Barta's bound for the Heisenberg model on a 16-site fragment of the square lattice

For 16 spins 1/2, H = Σ Sᵢ·Sⱼ over 22 bonds: the path 3–4–…–8, the path 9–10–…–14, 1–2, 1–5, 2–6, 3–9, 4–10, 5–11, 6–12, 7–13, 8–14, 11–15, 12–16, 15–16. Bound the lowest energy E with total Sᶻ = 0, and the step from E to the lowest energy with Sᶻ = 1.

Bounds are rounded outwards (lower ones down, upper ones up) unless marked “about”. Errors and the step's range come from the printed bounds.

Rotating the sublattice {1,4,6,8,9,11,13,16} by π about z (Marshall) makes every exchange element −1/2, so E ≥ min Hψ/ψ for any ψ > 0 on the 12,870 configurations with 8 spins down. By Lieb–Mattis the ground state has spin (8 − 8)/2 = 0, so E is its energy. If a counts antiparallel bonds, ψ = 1 has Hψ/ψ = 5.5 − a. As a is at most 22 and averages 22×2×8×8/(16×15) = 176/15, −16.5 ≤ E ≤ −6.233.

Take ψ = tᵃ with t = 1.29. Exchanging an antiparallel bond's spins adds −½t^(the change in a) to the diagonal energy. The worst configuration at each a:
a | configurations | down spins of the worst | Hψ/ψ
22 | 2 | {2,3,5,7,10,12,14,15} | −5.5 − ½(4t⁻² + 4t⁻³ + 6t⁻⁴ + 4t⁻⁵ + 4t⁻⁶) ≥ −9.711
20 | 12 | {2,3,5,8,10,12,13,15} | −4.5 − ½(1 + 2t⁻¹ + 7t⁻² + 2t⁻³ + 5t⁻⁴ + 2t⁻⁵ + t⁻⁶) ≥ −9.636
19 | 8 | {2,3,5,7,10,12,13,15} | −4 − ½(t³ + t + 4t⁻² + 3t⁻³ + 6t⁻⁴ + 2t⁻⁵ + 2t⁻⁶) ≥ −9.200
18 | 88 | {1,4,6,8,9,12,13,15} | −3.5 − ½(t² + 2 + 2t⁻¹ + 9t⁻² + 4t⁻³) ≥ −9.744
17 | 128 | {2,3,5,6,10,12,14,15} | −3 − ½(t⁵ + 2 + 2t⁻¹ + 4t⁻² + 3t⁻³ + 4t⁻⁴ + t⁻⁵) ≥ −9.325
16 | 418 | {2,3,5,7,10,11,14,15} | −2.5 − ½(t⁶ + t² + 2t⁻¹ + 8t⁻² + 4t⁻³) ≥ −9.747
15 | 680 | {2,3,4,8,10,12,13,15} | −2 − ½(t⁵ + 5 + 4t⁻¹ + 5t⁻²) ≥ −9.339
14 | 1260 | {2,3,8,10,11,12,13,15} | −1.5 − ½(t⁶ + t² + 6 + 4t⁻¹ + 2t⁻²) ≥ −9.788
13 | 1880 | {1,3,7,8,10,11,13,15} | −1 − ½(t⁵ + 3t² + t + 4 + 3t⁻¹ + t⁻²) ≥ −9.391
12 | 2376 | {2,4…9,15} | −0.5 − ½(t⁶ + t⁴ + 2t² + 5 + 2t⁻¹ + t⁻²) ≥ −9.429
11 | 2400 | {1,4,5,8,10,11,13,15} | −½(t⁶ + t⁴ + 2t³ + 2t² + 2t⁻¹ + 2t⁻² + t⁻³) ≥ −9.109
10 | 1696 | {2…8,15} | 0.5 − ½(t⁶ + 2t⁴ + 3t² + 4) ≥ −9.070
9 | 1032 | {1,4,5,7,8,10,11,15} | 1 − ½(t⁶ + t⁴ + 2t³ + 4t² + t) ≥ −8.809
8 | 580 | {1,4,5,8,10,11,14,15} | 1.5 − ½(2t⁶ + 4t³ + 2t²) ≥ −9.066
7 | 208 | {1,2,3,5…9} | 2 − ½(t⁶ + 2t⁴ + t³ + t² + 2t) ≥ −6.269
6 | 90 | {1…8} | 2.5 − ½(2t⁶ + 2t⁴ + 2t²) ≥ −6.542
4 | 12 | {3,4,7,8,9,10,13,14} | 3.5 − ½(4t⁵) ≥ −3.645
So E ≥ −9.788. Raising t worsens the row a = 14, and lowering it a = 18. Numerically, those values of a hold 9.5% and 17% of the true state's weight.

For comparison, H is the sum of the stars of 2, 3 and 4 bonds around {1,4,6,8,9,11,13,16}, with the minima −(2 + 2)/4, −(3 + 2)/4 and −(4 + 2)/4, so E ≥ −4×1 − 2×1.25 − 2×1.5 = −9.5.

The eigenvector certifies −8.78663 ≤ E ≤ −8.78662. Barta's and Rayleigh's bounds, each optimized, with parameters counted after symmetry and errors relative to that upper end:
  tᵃ (1 parameter): −9.760 (11%) and −8.202 (6.7%)
  a factor per bond (8 parameters, 0.1 s): −9.441 (7.4%) and −8.419 (4.2%)
  + pairs at distance 2 (16 parameters, 0.2 s): −9.237 (5.1%) and −8.718 (0.78%)
  + all pairs (32 parameters, 0.5 s): −9.081 (3.4%) and −8.767 (0.22%)
Rayleigh's best t is about 1.449, and at its unrounded value Barta's bound is about −15.9.

With 7 spins down, such functions give [−8.59, −8.205]. So by them alone the singlet–triplet gap lies between −8.59 + 8.767 = 0.177 and −8.205 + 9.081 = 0.876. That sector's eigenvector certifies [−8.23540, −8.23539], and the two eigenvectors narrow the difference to [0.55122, 0.55124].